When does the tail ln(r)/r³ outside a hard core first bind in four dimensions, ℓ = 0? Pointwise and averaged bounds

Take H = −∇² − g v(r) (ħ = 1, mass ½) in the continuum in four dimensions, with v(r) = ln(r)/r³ outside a hard core at r = 1, where the wavefunction vanishes. Bound states with ℓ = 0 appear at g = g₁, g₂, …. Write the radial function at zero energy as f/r², and bound g₁ by iterating from f₀ = 1 − 1/r². Compare the start 1 − 1/r⁴, and the case of ℓ = 1.

Bounds are rounded outwards (lower ones down, upper ones up), and Temple's parameter ρ is rounded down. Errors and gaps come from the printed numbers.

Let h = Gf be the bounded solution of −h″ + h′/r = v f with h(1) = 0. G has a positive kernel and eigenvalues 1/gⱼ, so g₁ lies between the extremes of f/Gf for any positive f (Collatz–Wielandt). Put fₙ₊₁ = Gfₙ.

v f₀ = ln(r)/r³ − ln(r)/r⁵
f₁ = 92/225 − 4/(9r) − ln(r)/(3r) + 8/(225r³) + ln(r)/(15r³)
f₀/f₁ has its minimum 1/(92/225) = 225/92 ≈ 2.4457 at r = ∞, and has its maximum, from the slopes, 2/(16/225) = 225/8 = 28.125 at r = 1.
v f₁ = 92 ln(r)/(225r³) − 4 ln(r)/(9r⁴) − ln²(r)/(3r⁴) + 8 ln(r)/(225r⁶) + ln²(r)/(15r⁶)
f₂ = 2267/21600 − 368/(2025r) − 92 ln(r)/(675r) + 5/(64r²) + 17 ln(r)/(144r²) + ln²(r)/(24r²) − 7/(5184r⁴) − 41 ln(r)/(10800r⁴) − ln²(r)/(360r⁴)
f₁/f₂ has its minimum (92/225)/(2267/21600) = 8832/2267 ≈ 3.8959 at r = ∞, and has its maximum, from the slopes, (16/225)/(191/21600) = 1536/191 ≈ 8.0419 at r = 1. Then f₃ and f₄ are found in the same way, but not written out.

G is symmetric, so aᵢ₊ⱼ = ∫₁^∞ v fᵢ fⱼ dr/r depends only on i + j, and each aₖ/aₖ₊₁ is a Rayleigh quotient above g₁.
a₀ = 1/9 − 2/25 + 1/49 = 568/11025 ≈ 0.05151927
a₁ = 92/2025 − 1/36 − 1/96 − 92/5625 + 1/75 + 1/270 − 1/1800 − 1/3840 = 92057/12960000 ≈ 0.007103164, a₀/a₁ = 32716800/4510793 ≈ 7.253004
a₂ ≈ 0.0011561026, a₁/a₂ ≈ 6.144060
a₃ ≈ 0.00019920459, a₂/a₃ ≈ 5.803594
a₄ ≈ 0.000035074124, a₃/a₄ ≈ 5.679531

Temple's inequality needs a number ρ ≤ g₂. Here Tr G = ∫₁^∞ r v (1 − 1/r²) dr/2 = 4/9 ≈ 0.44444, so g₁ ≤ a₁/a₂ ≤ 6.145 gives g₂ ≥ 1/(4/9 − 1/6.145) ≥ 3.54, which is no use, being below g₁. Likewise Tr G² = 107/2592 ≈ 0.041281 gives g₂ ≥ 8.22. With ρ = 8.22, g₁ ≥ (ρaₖ₊₁ − aₖ)/(ρaₖ₊₂ − aₖ₊₁) if the numerator is positive, and k = 0 gives about 0.00686873/0.00240000. The row for fₙ gives the extremes of fₙ₋₁/fₙ, and then Temple's lower and Rayleigh's upper bound from the unrounded moments up to a₂ₙ, each pair with its relative gap.

iterate | least ratio | greatest | gap/g₁ | Temple | Rayleigh | gap/g₁
f₁ | 2.44 | 28.2 | 460% | 2.86 | 6.15 | 59%
f₂ | 3.89 | 8.05 | 74% | 5.40 | 5.680 | 5.0%
f₃ | 4.72 | 6.31 | 28% | 5.567 | 5.611 | 0.79%
f₄ | 5.17 | 5.86 | 12% | 5.5908 | 5.5985 | 0.14%

A validated node count gives 5.59577 < g₁ < 5.59578, and g₂ ≈ 12.99. Measured from the middle of that interval, the last step divided the least ratio's error by 2.1 and Rayleigh's by 5.6. Knowing g₂ ≥ 12.9 would raise Temple's bound at f₂ to 5.581, and cut its error from 3.5% to 0.26%.

Starting instead from f₀ = 1 − 1/r⁴:
v f₀ = ln(r)/r³ − ln(r)/r⁷
f₁ = 4792/11025 − 4/(9r) − ln(r)/(3r) + 12/(1225r⁵) + ln(r)/(35r⁵)
f₀/f₁ has its minimum 1/(4792/11025) = 11025/4792 ≈ 2.3007 at r = ∞, and has its maximum, from the slopes, 4/(40/441) = 441/10 = 44.1 at r = 1.
v f₁ = 4792 ln(r)/(11025r³) − 4 ln(r)/(9r⁴) − ln²(r)/(3r⁴) + 12 ln(r)/(1225r⁸) + ln²(r)/(35r⁸)
f₂ = 234077/2032128 − 19168/(99225r) − 4792 ln(r)/(33075r) + 5/(64r²) + 17 ln(r)/(144r²) + ln²(r)/(24r²) − 47/(345600r⁶) − 389 ln(r)/(705600r⁶) − ln²(r)/(1680r⁶)
f₁/f₂ has its minimum (4792/11025)/(234077/2032128) = 22081536/5851925 ≈ 3.7734 at r = ∞, and has its maximum, from the slopes, (40/441)/(10531/1016064) = 92160/10531 ≈ 8.7513 at r = 1.
a₀ = 1/9 − 2/49 + 1/121 = 4192/53361 ≈ 0.07855925
a₁ = 239963/24893568 ≈ 0.009639558, a₀/a₁ ≈ 8.149673
a₂ ≈ 0.0015161751, a₁/a₂ ≈ 6.357813
So a₁/a₂ gives g₁ ≤ 6.36, an error of 14% instead of 9.9%, and f₁/f₂ lies between 3.77 and 8.76, a gap of 89% instead of 74%.

For ℓ = 1, the radial function is f/r³, −h″ + 3h′/r = v f with h(1) = 0, and aᵢ₊ⱼ = ∫₁^∞ v fᵢ fⱼ dr/r³. From f₀ = 1 − 1/r²:
v f₀ = ln(r)/r³ − ln(r)/r⁵
f₁ = 2396/11025 − 6/(25r) − ln(r)/(5r) + 10/(441r³) + ln(r)/(21r³)
f₀/f₁ has its minimum 1/(2396/11025) = 11025/2396 ≈ 4.6014 at r = ∞, and has its maximum, from the slopes, 2/(24/1225) = 1225/12 ≈ 102.08 at r = 1.
v f₁ = 2396 ln(r)/(11025r³) − 6 ln(r)/(25r⁴) − ln²(r)/(5r⁴) + 10 ln(r)/(441r⁶) + ln²(r)/(21r⁶)
f₂ = 23182097/846720000 − 4792/(91875r) − 2396 ln(r)/(55125r) + 137/(5400r²) + 19 ln(r)/(450r²) + ln²(r)/(60r²) − 89/(150528r⁴) − 103 ln(r)/(56448r⁴) − ln²(r)/(672r⁴)
f₁/f₂ has its minimum (2396/11025)/(23182097/846720000) ≈ 7.9377 at r = ∞, and has its maximum, from the slopes, (24/1225)/(151303/211680000) = 4147200/151303 ≈ 27.410 at r = 1.
a₀ = 1/25 − 2/49 + 1/81 = 1144/99225 ≈ 0.01152935
a₁ ≈ 0.00048883779, a₀/a₁ = 179379200/7605573 ≈ 23.58523
a₂ ≈ 0.000025754362, a₁/a₂ ≈ 18.98078
a₃ ≈ 1.4928053×10⁻⁶, a₂/a₃ ≈ 17.25232
a₄ ≈ 9.0660939×10⁻⁸, a₃/a₄ ≈ 16.46580
Tr G³ ≈ 0.00033893 and g₁ ≤ a₁/a₂ ≤ 18.99 allow ρ = 17.3. Temple's quotient at f₂ is about (7.11704×10⁻⁸)/(7.56289×10⁻⁸), so the moments give 0.9 ≤ g₁ ≤ 16.47, while f₁/f₂ lies between 7.9 and 27.5. These gaps are 99.8% and 126% of the node count's g₁ ≈ 15.60.